Ising model on the ABC-stacked kagome lattice, with J₁, J₂, J₃ and h

The infinite ABC-stacked kagome lattice has sites (3,0,0), (1,1,0), (0,1,1), repeated with periods (2,0,1), (0,2,−1) and (−2,2,1), with metric R² = x² + xy + y² + 4z². Each site has a spin σ = ±1, and H = Σ J σᵢσⱼ − Σ h σᵢ, counting each pair once, with couplings labelled by symmetry class.

class | R² | example | pairs per site
1 | 3 | (3,0,0) to (1,1,0) | 2
2 | 5 | (1,1,0) to (0,1,1) | 2
3 | 8 | (−2,1,0) to (0,1,1) | 2

Bound the ground-state energy per site, E₀, for (J₁, J₂, J₃, h) = (5, −3, 1, 10), (4, 2, 1, 21), (4, 3, 1, 2) and (3, −1, 1, 1).

With spatial averages M = ⟨σ⟩ and C = ⟨σᵢσⱼ⟩, the energy per site is E = 2J₁C₁ + 2J₂C₂ + 2J₃C₃ − hM. An inequality that holds in every state of a small cluster can be averaged over all the cluster's symmetry images. That makes it a linear constraint on these moments in any configuration, periodic or not. Below, a, b, c, … are the values on a cluster's sites, in order, and brackets give the classes of their pairs. Each step adds a constraint that the last optimum violates, and minimizes E again. The steps were picked from a wider search, with the final certificate known.

For (5, −3, 1, 10), E = −10M + 10C₁ − 6C₂ + 2C₃. Term by term, E ≥ −28 at the moments (M, C₁, C₂, C₃) = (1, −1, 1, −1).
On the pair a (3,0,0), b (1,1,0) [in class 1], L₁ = ⟨(1−a)(1−b)⟩ = 1 − 2M + C₁ ≥ 0. It was −2 at the last optimum; now linear programming gives E ≥ −18 at (0, −1, 1, −1).
On the triangle a (1,1,0), b (0,1,1), c (1,2,1) [bc in class 1; ab, ac in 2], ⟨(b+c−a)²⟩ = 3 + 2C₁ − 4C₂ ≥ 1, as the sum is odd, so L₂ = 1 + C₁ − 2C₂ ≥ 0. It was −2; now E ≥ −12 at (0, −1, 0, −1).
On (2,−1,0), (3,0,0), (1,1,0) [all pairs in class 1], (a+b+c)² ≥ 1 gives L₃ = 1 + 3C₁ ≥ 0. It was −2; now E ≥ −32/3 at (1/3, −1/3, 1/3, −1).
On (−2,1,0), (0,1,1) [in class 3], L₄ = ⟨(1−a)(1−b)⟩ = 1 − 2M + C₃ ≥ 0. It was −2/3; now E ≥ −28/3 at (1/3, −1/3, 1/3, −1/3).
The certificate is E + 28/3 = 3L₁ + 3L₂ + (4/3)L₃ + 2L₄, in which no term is negative. From above, a search of periodic cells suggests σ = −1 only at (1,1,0), (1,2,1), with periods (2,2,0), (−2,4,0), (0,2,2) (6-site cell). Per cell 8 of 12, 4 of 12 and 8 of 12 pairs are antiparallel, which matches the optimum, so E₀ = −28/3.
Relative to the ordering energy (a uniformly random configuration’s energy minus this one’s), 28/3, the gap went 200%, 93%, 29%, 14%, 0, and dropping one constraint reopens it to 43% (L₁), 43% (L₂), 29% (L₃) or 14% (L₄). For general couplings the multipliers are (h − 4J₃)/2 on L₁, −J₂ on L₂, (4J₁ + 2J₂ + 4J₃ − h)/6 on L₃ and 2J₃ on L₄. Varying h alone, the proof holds for 4 ≤ h ≤ 18. Below 4 the structure is beaten by σ = −1 only where x + y + z ≡ 0 mod 2 (6-site cell), with moments (0, −1/3, 1/3, −1). Above 18 it is beaten by σ = +1 everywhere, with moments (1, 1, 1, 1).

For (4, 2, 1, 21), E = −21M + 8C₁ + 4C₂ + 2C₃. With L₁ to L₄, E ≥ −15 at (1, 1, −1, 1).
On (1,1,0), (0,1,1) [in class 2], L₅ = ⟨(1−a)(1−b)⟩ = 1 − 2M + C₂ ≥ 0. It was −2; now E ≥ −35/3 at (1/3, −1/3, −1/3, −1/3).
On the rectangle a (2,−1,0), b (1,1,0), c (1,−1,1), d (0,1,1) [ab, cd in 1; ac, bd in 2; ad, bc in 3], ⟨(a+b+c+d−1)²⟩ = 5 − 8M + 4C₁ + 4C₂ + 4C₃ ≥ 1, so L₆ = 1 − 2M + C₁ + C₂ + C₃ ≥ 0. It was −2/3; now E ≥ −21/2 at (1/2, 0, 0, 0).
The certificate is E + 21/2 = (25/4)L₁ + (1/4)L₄ + (9/4)L₅ + (7/4)L₆. Take σ = −1 only at (1,−2,0), (1,1,0), (3,−2,1), (−1,3,1), (2,3,1), (2,1,2), with periods (4,0,2), (0,4,−2), (−4,4,2) (24-site cell). Per cell 24 of 48, 24 of 48 and 24 of 48 pairs are antiparallel, which matches the optimum, so E₀ = −21/2.
Relative to the ordering energy, 21/2, the gap went 43%, 11%, 0, and dropping one constraint reopens it to 40% (L₁), 4.8% (L₄), 43% (L₅) or 11% (L₆). As C₂ = −(1/2)L₁ − (1/2)L₄ + (1/2)L₅ + (1/2)L₆, any configuration within ε of E₀ has −2ε ≤ C₂ ≤ (2/7)ε.

For (4, 3, 1, 2), E = −2M + 8C₁ + 6C₂ + 2C₃. With L₁ to L₆, E ≥ −28/3 at (−2/3, −1/3, −1, −1).
On the sites of L₂, (a+b+c)² ≥ 1 gives L₇ = 1 + C₁ + 2C₂ ≥ 0. It was −4/3; now E ≥ −6 at (−1/3, −1/3, −1/3, −1).
On (2,−1,0), (1,1,0), (0,1,1) [ab in 1; bc in 2; ac in 3], (a+b+c)² ≥ 1 gives L₈ = 1 + C₁ + C₂ + C₃ ≥ 0. It was −2/3; now E ≥ −16/3 at (0, −1/3, −1/3, −1/3).
The certificate is E + 16/3 = (4/3)L₃ + L₆ + 2L₇ + L₈. Take σ = −1 only at (1,1,0), (0,3,0), (−1,0,1), (0,1,1), (3,1,1), (1,0,2), with periods (4,−2,0), (0,2,2), (2,4,−1) (12-site cell). Per cell 16 of 24, 16 of 24 and 16 of 24 pairs are antiparallel, which matches the optimum, so E₀ = −16/3.
Relative to the ordering energy, 16/3, the gap went 75%, 13%, 0, and dropping one constraint reopens it to 50% (L₃), 13% (L₆), 50% (L₇) or 13% (L₈). The simpler choice of σ = −1 only where x + 2z ≡ 1 mod 4 (6-site cell) has moments (1/3, −1/3, −1/3, 1/3), so the certificate's nonzero term is L₈ = 2/3, and it lies 2/3 above the lower bound.

For (3, −1, 1, 1), E = −M + 6C₁ − 2C₂ + 2C₃. With L₁ to L₈, E ≥ −14/3 at (0, −1/3, 1/3, −1).
The certificate is E + 14/3 = L₂ + (5/3)L₃ + (1/2)L₄ + (3/2)(1 + C₃). Take σ = −1 only where x + y + z ≡ 0 mod 2 (6-site cell). Per cell 8 of 12, 4 of 12 and 12 of 12 pairs are antiparallel, which matches the optimum, so E₀ = −14/3.
Relative to the ordering energy, 14/3, dropping one constraint reopens the gap to 29% (L₂) or 29% (L₃). Dropping just L₄ costs nothing. For general couplings the multipliers are −J₂ on L₂, (2J₁ + J₂)/3 on L₃, h/2 on L₄ and (4J₃ − h)/2 on (1 + C₃). Varying h alone, the proof holds for 0 ≤ h ≤ 4. Above 4 the structure is beaten by σ = −1 only at (1,1,0), (1,2,1), with periods (2,2,0), (−2,4,0), (0,2,2) (6-site cell), with moments (1/3, −1/3, 1/3, −1/3).

The searches whose results were kept took 0.6 s.